Free energy of a spin-1/2 Heisenberg cluster of seven sites

Quantum spins a, b, c, d, e, f, g of size 1/2 have H = ΣJ S·S′ = a·b + a·c + c·d + e·f + e·g + 2 (b·c + b·e + d·f). With ħ and Boltzmann's constant 1, bound F = −T ln Z at T = 1.

Bounds are rounded outwards (lower ones down, upper ones up), and the gaps between them come from the printed numbers.

There are 2⁷ = 128 states. With X = S(S + 1) = 3/4, the means mₙ of Hⁿ over them are m₁ = 0, m₂ = ΣJ²XX′/3 = (5×(3/4)² + 3×4×(3/4)²)/3 = 51/16 and, with one triangle, abc, m₃ = (2/3)ΣΠ(JX) − ΣJ³XX′/6 = (2/3)(27/32) − (261/16)/6 = −69/32. Exact integer traces give the next ones as 6069/256, −10545/256, 1029879/4096, −5515671/8192.

Adding angular momenta, a·(b + c) ≥ −1, 2 b·(c + e) ≥ −2, c·d ≥ −3/4, 2 d·f ≥ −3/2 and e·(f + g) ≥ −1, so H ≥ −25/4. Parallel spins give the ceiling 11/4.

Z/128 is the mean over the spectrum of φ(x) = exp(−x), whose derivatives alternate in sign. A Gauss, Radau or Lobatto rule replaces the spectrum by a few weighted nodes with the same first K moments. It fixes none, one or both of those two ends as nodes, and the others are the roots of an orthogonal polynomial. By Hermite's remainder it overestimates Z if it has a node at −25/4, and otherwise underestimates it.
K = 2: Radau gives (51/676) φ(−25/4) + (625/676) φ(51/100) ≈ 39.08 + 0.56, so F ≥ −8.532.
   Radau gives (121/172) φ(−51/44) + (51/172) φ(11/4) ≈ 2.242 + 0.019, so F ≤ −5.667.
K = 3: Lobatto gives (53/1884) φ(−25/4) + 0.7359 φ(−9/14) + (269/1140) φ(11/4) ≈ 14.57 + 1.40 + 0.02, so F ≥ −7.624.
   Gauss, from the roots of 272x² + 184x − 867, gives 0.406931 φ(−2.15535) + 0.59307 φ(1.4789) ≈ 3.5122 + 0.1352, so F ≤ −6.146.
K = 4: Radau, from the roots of 4304x² − 312x − 12075, gives 0.010405 φ(−25/4) + 0.48609 φ(−1.6391) + 0.5035 φ(1.712) ≈ 5.390 + 2.504 + 0.091, so F ≥ −6.930.
   Radau, from the roots of 848x² + 1992x − 1059, gives 0.24558 φ(−2.7957) + 0.60265 φ(0.4467) + (411/2708) φ(11/4) ≈ 4.021 + 0.386 + 0.010, so F ≤ −6.337.
K = 5: Lobatto, from the roots of 9808x² + 16132x − 16689, gives 0.004102 φ(−25/4) + 0.31124 φ(−2.3644) + 0.5523 φ(0.7197) + 0.1324 φ(11/4) ≈ 2.125 + 3.311 + 0.269 + 0.008, so F ≥ −6.595.
   Gauss, from the roots of x³ + 1.512x² − 6.414x − 2.664, gives 0.15498 φ(−3.239) + 0.51336 φ(−0.3889) + 0.33166 φ(2.115) ≈ 3.953 + 0.757 + 0.040, so F ≤ −6.410.
K = 6: Radau, from the roots of x³ + 0.75306x² − 6.3594x − 0.53413, gives 0.001652 φ(−25/4) + 0.203365 φ(−2.88976) + 0.5066 φ(−0.08326) + 0.2884 φ(2.220) ≈ 0.856 + 3.658 + 0.551 + 0.031, so F ≥ −6.481.
   Radau, from the roots of x³ + 3.3637x² − 2.0655x − 4.9763, gives 0.10247 φ(−3.5507) + 0.3933 φ(−1.094) + 0.4033 φ(1.281) + 0.1009 φ(11/4) ≈ 3.570 + 1.174 + 0.112 + 0.006, so F ≤ −6.433.

Twenty traces took <0.01 s. Gaps are relative to −T ln 128 − F, which is 1.59 at the last row's midpoint, and K = 11 is skipped.
K | F ≥ | F ≤ | gap
6 | −6.481 | −6.433 | 3.0%
7 | −6.4478 | −6.4388 | 0.57%
8 | −6.4420 | −6.4401 | 0.12%
9 | −6.44071 | −6.44042 | 0.018%
10 | −6.440526 | −6.440476 | 0.0031%
12 | −6.44048414 | −6.44048336 | 4.9×10⁻⁵%
For the lower bound at K = 6, the bond-by-bond floor −33/4 gives −6.540, and the floor −4.20 from a certified diagonalization gives −6.448.

The susceptibility has χT = tr M²e^(−H/T)/Z, with M = ΣSᶻ. The same rules bound that trace, on the spectrum weighted by M², and it is divided by the opposite bound on Z. The mean of M² over all states is ΣX/3 = 7/4, that of M²H is (2/9)ΣJXX′ = 11/8, and higher powers of H give 381/64, 233/32, 38547/1024, 74181/2048. With K = 12:
T | F ≥ | F ≤ | χT ≥ | χT ≤
4 | −19.824 | −19.823 | 1.423 | 1.424
2 | −10.546 | −10.545 | 1.149 | 1.150
1 | −6.441 | −6.440 | 0.790 | 0.791
1/2 | −4.927 | −4.925 | 0.493 | 0.496
1/4 | −4.56 | −4.43 | 0.18 | 0.86